Two-mode Rabi model with a Kerr term: lowest level of a sector

A doublet (σz = ±1, σ₊ = σ₋† = |↑⟩⟨↓|) couples to untruncated oscillators a and b. In units of a's quantum,
H = a†a + 0.75b†b + 0.5σz + 0.05a†²a² + 0.25(ab + a†b†)(σ₊ + σ₋).
Enclose the lowest energy E among the states that H connects to |0,0,↑⟩ (no quanta in a, none in b).

Bounds are rounded outwards (lower ones down, upper ones up). Gaps, misses and percentage errors come from the printed numbers.

abσ₋ annihilates |0,0,↑⟩, and a†b†σ₋ and a†b†σ₊ alternately generate |0,0,↑⟩, |1,1,↓⟩, |2,2,↑⟩, |3,3,↓⟩, |4,4,↑⟩, …. In this chain d(n) = ⟨n|H|n⟩ and β(n) = ⟨n−1|H|n⟩², counting sites from 0.
|2j,2j,↑⟩: d(2j) = 2j + 0.75(2j) + 0.5 + 0.05(2j)(2j−1) = 0.2j² + 3.4j + 0.5, β(2j) = 0.0625(2j)².
|2j+1,2j+1,↓⟩: d(2j+1) = (2j+1) + 0.75(2j+1) − 0.5 + 0.05(2j+1)(2j) = 0.2j² + 3.6j + 1.25, β(2j+1) = 0.0625(2j+1)².
Thus d = 0.5, 1.25, 4.1, 5.05, 8.1, 9.25, 12.5, 13.85, … and β = 0, 0.0625, 0.25, 0.5625, 1, 1.5625, 2.25, 3.0625, ….

For any weight q > 0, a link can lower the energy by at most qψ(n)² + (β/q)ψ(n−1)², by a completed square. So H ≥ diag R, with R(n) = d(n) − q(n) − β(n+1)/q(n+1) and q(0) = 0. The weights q(2j) = 0.625(2j) and q(2j+1) = 0.625(2j+1) give
R(2j) = 0.2j² + 3.4j + 0.5 − 0.625(2j) − 0.1(2j+1) = 0.2j² + 1.95j + 0.4,
R(2j+1) = 0.2j² + 3.6j + 1.25 − 0.625(2j+1) − 0.1(2j+2) = 0.2j² + 2.15j + 0.425.
So R = 0.4, 0.425, 2.55, 2.775, 5.1, … and E ≥ R(0) = 0.4.

Now keep sites 0 to 3 exact. For the tail, q(2j) = 1.25(2j) and q(2j+1) = 1.25(2j+1) give
R(2j) = 0.2j² + 3.4j + 0.5 − 1.25(2j) − 0.05(2j+1) = 0.2j² + 0.8j + 0.45,
R(2j+1) = 0.2j² + 3.6j + 1.25 − 1.25(2j+1) − 0.05(2j+2) = 0.2j² + j − 0.1.
Beyond site 3, R(n) ≥ R(5) = 2.7 ≥ x = 0.4178, so there the pivots of H − x, eliminated inwards by p(n) = d(n) − x − β(n+1)/p(n+1), are at least q(n). From q(4) = 5, rounding down:
p(3): 4.6322 − 1/5 → 4.4322
p(2): 3.6822 − 0.5625/4.4322 → 3.5552
p(1): 0.8322 − 0.25/3.5552 → 0.7618
p(0): 0.0822 − 0.0625/0.7618 → 0.0001
All are positive, so E ≥ 0.4178. The state ψ = (100, −33, 5, −1) has Σψ² = 11115 and Σdψ² = 5000 + 1361.25 + 102.5 + 5.05 = 6468.8, and the links subtract 2(3300√0.0625 + 165√0.25 + 5√0.5625) ≥ 1822.5, so ⟨H⟩ ≤ (6468.8 − 1822.5)/11115 ≤ 0.4181.

The coupling lowers the level by S = d(0) − E ≈ 0.0820. Each row is a separate certificate, whose pivots keep more digits than the worked ones.
last site kept | lower (pivots) | upper (chain cut there) | gap/S | time
1 | 0.4149 | 0.4244 | 0.12 | 3 ms
2 | 0.41790 | 0.41819 | 0.0035 | 5 ms
3 | 0.417949 | 0.417961 | 1.5e-4 | 4 ms
4 | 0.41795339 | 0.41795364 | 3.0e-6 | 3 ms
5 | 0.4179534619 | 0.4179534679 | 7.3e-8 | 3 ms

The bound 0.4 misses by 22% of S, of which 37% is ⟨R⟩ − R(0) and 63% the dropped squares. Uncertified, ⟨a†a⟩ ≈ 0.101, ⟨b†b⟩ ≈ 0.101 and ⟨σz⟩ ≈ 0.806.

Second-order perturbation theory about site 0 gives 0.5 − 0.0625/0.75 ≈ 0.41667, which is too low by 1.6% of S. Fourth order adds (0.0625/0.75²)(0.0625/0.75 − 0.25/3.6) ≈ 0.00154, and the sum, 0.41821, is too high by 0.31% of S. Without the even links (rotating-wave approximation) the lowest level is in the pair |0,0,↑⟩, |1,1,↓⟩, at 0.875 − √(0.375² + 0.0625) ≈ 0.4243, which is too high by 7.7% of S.

With the couplings scaled by λ, new round weights, and the miss and S taken from each row's upper bound:
λ | bound from the least R | E | its miss/S
0.25 | 0.49375 | [0.49479, 0.49480] | 20%
0.5 | 0.47500 | [0.47925, 0.47926] | 21%
1.5 | 0.31250 | [0.31770, 0.31771] | 2.9%
2 | 0.1000 | [0.1784, 0.1785] | 24%
3 | −0.550 | [−0.245, −0.244] | 41%